Bound states of a waveguide dead end with one lead

· · · A · · · ·
· · · B · · · ·
· · · C D · · E
F · · G H I J K
L M N O P · · ↓
· Q R · · · · ·

The lettered columns are 2, 3, 2, 2, 3, 2, 3 and 3 wide, and the rows, from the top, 3, 3, 3, 3, 2 and 2 high. The arrow continues its row or column to infinity. With hard walls, bound the eigenvalues λₙ of −∇² below the continuum.

Bounds are rounded outwards (lower ones down, upper ones up). Gaps and binding energies come from the printed numbers.

The lead is 3 wide, so the continuum's edge is π²/9 = 1.096623. Hersch's method gives each shared border its own number p, and adds p∫ψ² over that border to the energy on one side and −p∫ψ² on the other, which changes nothing in total. Each piece then separates into intervals with these Robin coefficients at their ends (∞ at walls), and λ₁ is at least the lowest piece's level. The table gives each interval's two coefficients and its ground state, with rounded constants and coordinates measured within the piece, and adds up the exact levels, each rounded down.

piece | x ends: ground state | y ends: ground state | level ≥
A | (∞, ∞): sin(πx/2) | (−1.42, ∞): sinh(1.42(3−y)) | 2.467 − 2.015 = 0.452
B | (∞, ∞): sin(πx/2) | (−1.42, 1.42): exp(−1.42y) | 2.467 − 2.017 = 0.450
C | (∞, −0.23): sin(0.603x) | (−0.15, 1.42): sin(0.300(3−y) + 0.21) | 0.363 + 0.089 = 0.452
D | (0.23, ∞): sin(0.639(3−x)) | (−0.29, ∞): sin(0.205(3−y)) | 0.408 + 0.042 = 0.450
E | (∞, ∞): sin(πx/3) | (−0.81, ∞): sinh(0.796(3−y)) | 1.096 − 0.635 = 0.461
F | (∞, ∞): sin(πx/2) | (−1.42, ∞): sinh(1.42(3−y)) | 2.467 − 2.015 = 0.452
G | (∞, −0.24): sin(0.593x) | (0.19, 0.15): cos(0.323y − 0.53) | 0.351 + 0.104 = 0.455
H | (0.24, 0.8): sin(0.491(3−x) + 0.55) | (0.48, 0.29): cos(0.458y − 0.81) | 0.241 + 0.209 = 0.450
I | (−0.8, 0.79): cosh(0.800(2−x) + 2.5) | (∞, ∞): sin(πy/3) | −0.641 + 1.096 = 0.455
J | (−0.79, 0.25): cosh(0.797(3−x) + 0.32) | (∞, ∞): sin(πy/3) | −0.636 + 1.096 = 0.460
K | (−0.25, ∞): sin(0.282(3−x)) | (0.8, 0.81): cos(0.613y − 0.92) | 0.079 + 0.376 = 0.455
L | (∞, −1.05): sinh(1.01x) | (∞, 1.42): sin(1.22y) | −1.029 + 1.480 = 0.451
M | (1.05, −0.34): sinh(0.268x + 0.26) | (−0.09, ∞): sin(0.724(2−y)) | −0.072 + 0.523 = 0.451
N | (0.34, −0.86): cosh(0.883x + 0.41) | (0.85, ∞): sin(1.11(2−y)) | −0.780 + 1.236 = 0.456
O | (0.86, −0.27): sin(0.212x + 0.24) | (∞, −0.19): sin(0.641y) | 0.044 + 0.411 = 0.455
P | (0.27, ∞): sin(0.654(3−x)) | (∞, −0.48): sin(0.173y) | 0.427 + 0.029 = 0.456
Q | (∞, −0.55): sinh(0.497x) | (∞, 0.09): sin(0.839y) | −0.247 + 0.703 = 0.456
R | (0.55, ∞): sin(1.03(2−x)) | (∞, −0.85): sinh(0.777y) | 1.061 − 0.605 = 0.456

The lead at K, with p = −0.8, has π²/9 − 0.8² ≥ 0.456. So λ₁ ≥ 0.450.

Cutting off a lead 1.5 widths down with a Robin wall of coefficient κ leaves a tail that costs at least its threshold minus κ². So λₙ is at least the smaller of that and the cut region's n-th level, which finite elements bound by Lehmann–Goerisch. The same functions, with tails that decay at the rate κ, give upper bounds. Binding is the edge minus the upper bound.

n | κ | lower | upper | binding/edge | gap/binding
1 | 0.7845 | 0.480924 | 0.480928 | 56.1% | 0.00065%
2 | 0.4562 | 0.888428 | 0.888442 | 19.0% | 0.0067%
3 | 0.3929 | 0.942152 | 0.942163 | 14.1% | 0.0071%
4 | 0.3519 | 0.972684 | 0.972693 | 11.3% | 0.0073%

Neumann cuts at the arrows' tails leave level 5 at or above 1.207, so exactly four levels lie below the edge. The maps give the trial probabilities in percent (uncertified), with the sign of ψ, or ± where both signs matter.

n = 1, with under 1% in the lead:
 ·  ·  · <1  ·  ·  ·  ·
 ·  ·  · <1  ·  ·  ·  ·
 ·  ·  ·  6 16  ·  · <1
<1  ·  · 16 51  2 <1 <1
<1 <1 <1  3  6  ·  ·  ·
 · <1 <1  ·  ·  ·  ·  ·

n = 2, with 12% in the lead:
  ·   ·   ·  <1   ·   ·   ·   ·
  ·   ·   ·  <1   ·   ·   ·   ·
  ·   ·   ·  <1  <1   ·   ·  +8
 <1   ·   ·  <1  <1  +1 +18 +61
 <1  <1  <1  <1  <1   ·   ·   ·
  ·  <1  <1   ·   ·   ·   ·   ·

n = 3, with under 1% in the lead:
  ·   ·   ·  <1   ·   ·   ·   ·
  ·   ·   ·  <1   ·   ·   ·   ·
  ·   ·   ·  −6 −11   ·   ·  <1
 <1   ·   ·  ±3  ±6  <1  <1  <1
 <1 +22 +13  +4  +5   ·   ·   ·
  · +20 +10   ·   ·   ·   ·   ·

n = 4, with under 1% in the lead:
  ·   ·   ·  <1   ·   ·   ·   ·
  ·   ·   ·  <1   ·   ·   ·   ·
  ·   ·   · +12 +22   ·   ·  <1
 <1   ·   ·  ±4 ±14  −1  <1  <1
 <1 +13  +5  −3  −9   ·   ·   ·
  · +12  +5   ·   ·   ·   ·   ·